Three electrons on a ring with a lattice of six wells

Three electrons (ħ = m = 1) move in the continuum on a ring of circumference 12, with −6 ≤ x ≤ 6, in the potential v(x) = −0.2 cos(πx). They have the softened Coulomb repulsion w(r) = 1/√(r² + 0.25) along the chord r = (12/π)|sin(πΔx/12)|. E is the lowest doublet without flux. What does a flux Φ of half a quantum do?

Bounds, including those on w and one-electron levels, are rounded outwards (lower ones down, upper ones up). Gaps come from the printed numbers.

The lowest one-electron levels are:
Φ | orbital | free wavenumber | energy to first order in v | certified at least
0 | 1 | 0 | 0 + 0 | −0.005
0 | 2, 3 | ±(1/6)π | 0.137 + 0 ± 0 | 0.132, 0.132
0 | 4, 5 | ±(1/3)π | 0.548 + 0 ± 0 | 0.541, 0.541
½ | 1, 2 | ±(1/12)π | 0.034 + 0 ± 0 | 0.030, 0.030
½ | 3, 4 | ±(1/4)π | 0.308 + 0 ± 0 | 0.303, 0.303
Dropping w gives E ≥ −2 × 0.005 + 0.132 = 0.122, and w ≥ w(12/π) ≥ 0.259 for each of three pairs raises that to 0.899.

A preliminary trial state gives E ≤ 1.33. Bazley's inequality w ≥ P[P(w + c)⁻¹P]⁻¹P − c holds for any projection P and shift c > 0. If P keeps the orbital products with energy under the cutoff 1.33 + 3c, all others stay at or above 1.33, and a finite matrix gives the bound. Projected singly, the pairs in the orbitals (1,1,2), even or odd under exchange, would trade means for harmonic means:
pair | number | ⟨w⟩ | 1/⟨1/(w + 0.3)⟩ − 0.3
(1,1) even | 1 | 0.568 | 0.439
(1,2) odd | 1.5 | 0.568 − 0.243 ≈ 0.325 | 0.312
(1,2) even | 0.5 | 0.568 + 0.243 ≈ 0.811 | 0.633
First order is about 0.122 + 0.568 + 1.5 × 0.325 + 0.5 × 0.811 ≈ 1.583. The cutoff 2.23 keeps 88 doublets and gives 1.319.

Rayleigh–Ritz gives upper bounds, and gaps are relative to w's effect, 1.20.
c | cutoff | states | lower | upper | gap | time
0.3 | 2.23 | 88 | 1.3195 | 1.3241 | 0.38% | 30 ms
1 | 4.33 | 244 | 1.3217 | 1.3230 | 0.11% | 50 ms
3 | 10.33 | 922 | 1.322496 | 1.322596 | 0.0083% | 0.39 s
So 1.322496 ≤ E ≤ 1.322596.

The same method encloses the other states.
state | bound without w | main orbitals and weight | lower | upper | minus E
lowest quartet at Φ = 0 | 0.259 | degenerate | 1.3067114 | 1.3067171 | [−0.0158846, −0.0157789]
lowest doublet at Φ = ½ | 0.090 | degenerate | 1.288402 | 1.288502 | [−0.034194, −0.033994]
lowest quartet at Φ = ½ | 0.363 | degenerate | 1.4089389 | 1.4089444 | [0.0863429, 0.0864484]
The flux lowers the ground state by between 0.0182094 and 0.0183151. The ground state is a quartet at Φ = 0 and a doublet at Φ = ½.

Other repulsions give:
w | ground state at Φ = 0 | at Φ = ½ | shift
0.1/√(r² + 0.25) | doublet [0.26619, 0.26626] | doublet [0.23208, 0.23215] | [−0.03418, −0.03404]
0.25/√(r² + 0.25) | doublet [0.46463, 0.46485] | doublet [0.43052, 0.43074] | [−0.03433, −0.03389]
0.5/√(r² + 0.25) | doublet [0.76830, 0.76867] | doublet [0.73419, 0.73456] | [−0.03448, −0.03374]
1.5/√(r² + 0.25) | quartet [1.81533, 1.81542] | doublet [1.81139, 1.81159] | [−0.00403, −0.00374]